Boundary terms in a cluster bound for the Hubbard model on the staggered dimer ladder at n = 1

Spin-½ electrons move on an infinite one-dimensional lattice with sites A, B, C and D in each cell. Each cell's bonds, with the far end's cell offset in brackets, are of three types:
  α (strong legs): A–B, D–C(1), with t = 1
  β (weak legs): C–D, B–A(1), with t = 0.7
  γ (rungs): A–C, B–D, with t = 0.5
Each site has three bonds.

  H = −Σ_bonds t T_ij + Σ_sites (U/2) q_i²,

with T_ij = Σ_σ (c†_iσ c_jσ + h.c.) and q_i = n_i − 1. Here U = 12. There is n = 1 electron per site, and e is the ground-state energy per site.

Take the cluster A0 B0 D0 A1, with sites numbered 1 to 4 in that order. Sites are named by position, so B1 is site B of cell 1. Which equalities between the means of equivalent operators raise its lower bound on e most, once the weights of H's own terms are optimized?

Bounds are rounded outwards (lower ones down, upper ones up). Gaps and percentages come from the printed numbers.

Averaging a ground state over the lattice's symmetries keeps its energy and gives equivalent terms equal means. All sites are equivalent. So if a cluster operator h has the same total coefficient, for each type of term, as one cell of H, then 4e = ⟨h⟩, which is at least the lowest level λ of h over all sectors of particle number and Sᶻ. Particle–hole symmetry makes a chemical potential unnecessary. A cluster's means refer to the lowest state of h, or to a mixture if there are several. The cluster has the bonds α 12, β 24, γ 23. Equal weights give
  h = −2 T_12 − 1.4 T_24 − T_23 + 6(q_1² + q_2² + q_3² + q_4²),
and e ≥ −0.38920. The largest sector has 36 states. Some of the means that should agree are (uncertified)
  q_1² 0.078, q_2² 0.106, q_3² 0.011, q_4² 0.025.
The optimized weights round to
  h = −2 T_12 − 1.4 T_24 − T_23 + 2.75 q_1² + 20.69 q_2² − 0.03 q_3² + 0.59 q_4².
With 0, 1, 2, … electrons the lowest levels are about 24.00, 2.95, −0.32, −0.949, −0.950, −0.949, −0.32, 2.95, 24.00. The proved minimum gives e ≥ −0.94997/4 ≥ −0.23750. A separate certificate, not shown, has less rounded coefficients, and its own minimum over all particle numbers gives −0.23749.

Upper bounds come from trial states. Uncorrelated sites, filled at random so as to minimize just the on-site terms, have energy 0. A Hartree–Fock state (local spins up to 0.49, hardly any net spin) gives e ≤ −0.14362. Matrix-product states of bond dimension 16, 40 and 100 give e ≤ −0.19231, −0.19800 and −0.19843. A gap is the distance from a lower bound to −0.19843, relative to the energy 0.19843 gained over the uncorrelated sites.

If operators F and G are equivalent in the lattice, a multiple of F − G may be added to h, and the best one forces ⟨F⟩ = ⟨G⟩. We write S_i for the spin at i, P_ij = c†_i↑ c†_i↓ c_j↓ c_j↑ + h.c. and X_ij = Σ_σ (c†_iσ c_jσ + h.c.)(n_i,−σ − ½). For the five types of operator whose means disagree most, among simple ones on up to three orbitals, imposing just the most violated relation gives
  X_31 − X_43, with mean 0.073: e ≥ −0.23344;
  S_3·S_4 − S_1·S_3, with mean 0.058: e ≥ −0.23590;
  X_34 − X_13, with mean 0.053: e ≥ −0.23504;
  q_1 q_3 − q_3 q_4, with mean 0.013: e ≥ −0.23623;
  P_13 − P_34, with mean 0.013: e ≥ −0.23623.
Each step below makes such trials and keeps the best, reoptimizing all coefficients. An arrow is a translation, and ~ another symmetry.
step | F | G | their sites | ⟨F⟩, ⟨G⟩ before | both after | lower bound | its rise as a share of the starting gap
1 | X_31 | X_43 | D0 A0 ~ A1 D0 | 0.067, −0.006 | 0.056 | −0.23344 | 10%
2 | q_3² q_4² | q_1² q_3² | D0 A1 ~ A0 D0 | 0.021, 0.006 | 0.007 | −0.23105 | 6.1%
3 | X_34 | X_13 | D0 A1 ~ A0 D0 | 0.021, −0.014 | −0.014 | −0.22953 | 3.9%
4 | S_1·S_3 | S_3·S_4 | A0 D0 ~ D0 A1 | 0.179, 0.156 | 0.173 | −0.22937 | 0.4%

Optimizing the weights of H's terms imposes 3 relations and gives −0.23749. Whole families add to that:
family | more relations | lower bound | share of that gap closed
+ X_ij | 2 | −0.23319 | 11%
+ q_i² q_j² | 1 | −0.23493 | 6.6%
+ S_i·S_j | 1 | −0.23590 | 4.1%
+ P_ij | 1 | −0.23623 | 3.2%
+ q_i q_j | 1 | −0.23623 | 3.2%
+ the families on up to two orbitals together | 6 | −0.22936 | 21%
The single families' largest mismatches at the optimized weights are X_31 0.067 against X_43 −0.006; q_3² q_4² 0.020 against q_1² q_3² 0.007; S_3·S_4 0.228 against S_1·S_3 0.170; P_13 −0.007 against P_34 −0.020; q_1 q_3 −0.007 against q_3 q_4 −0.020.
The last row took <0.1 s from a warm start, and the four chosen relations reach 99.9% of its gain over their starting point.

The gap 0.03093 of the best bound splits among the terms of H by the difference of their uncertified means:
term | coefficient per site | mean in the bound | in the best trial state | part of the gap
q_i² | 6 | 0.0401 | 0.0315 | −0.052
T_ij on α bonds | −0.5 | 0.5788 | 0.6051 | −0.013
T_ij on β bonds | −0.35 | 0.3416 | 0.1676 | 0.061
T_ij on γ bonds | −0.25 | 0.2448 | 0.1048 | 0.035

Result: −0.22936 ≤ e ≤ −0.19843, a gap of 16%. The lower bound comes from adding the families on up to two orbitals together, by a separate certificate that is not shown. The best mean-field energy found, −0.14362, is too high by 0.05481 to 0.08574.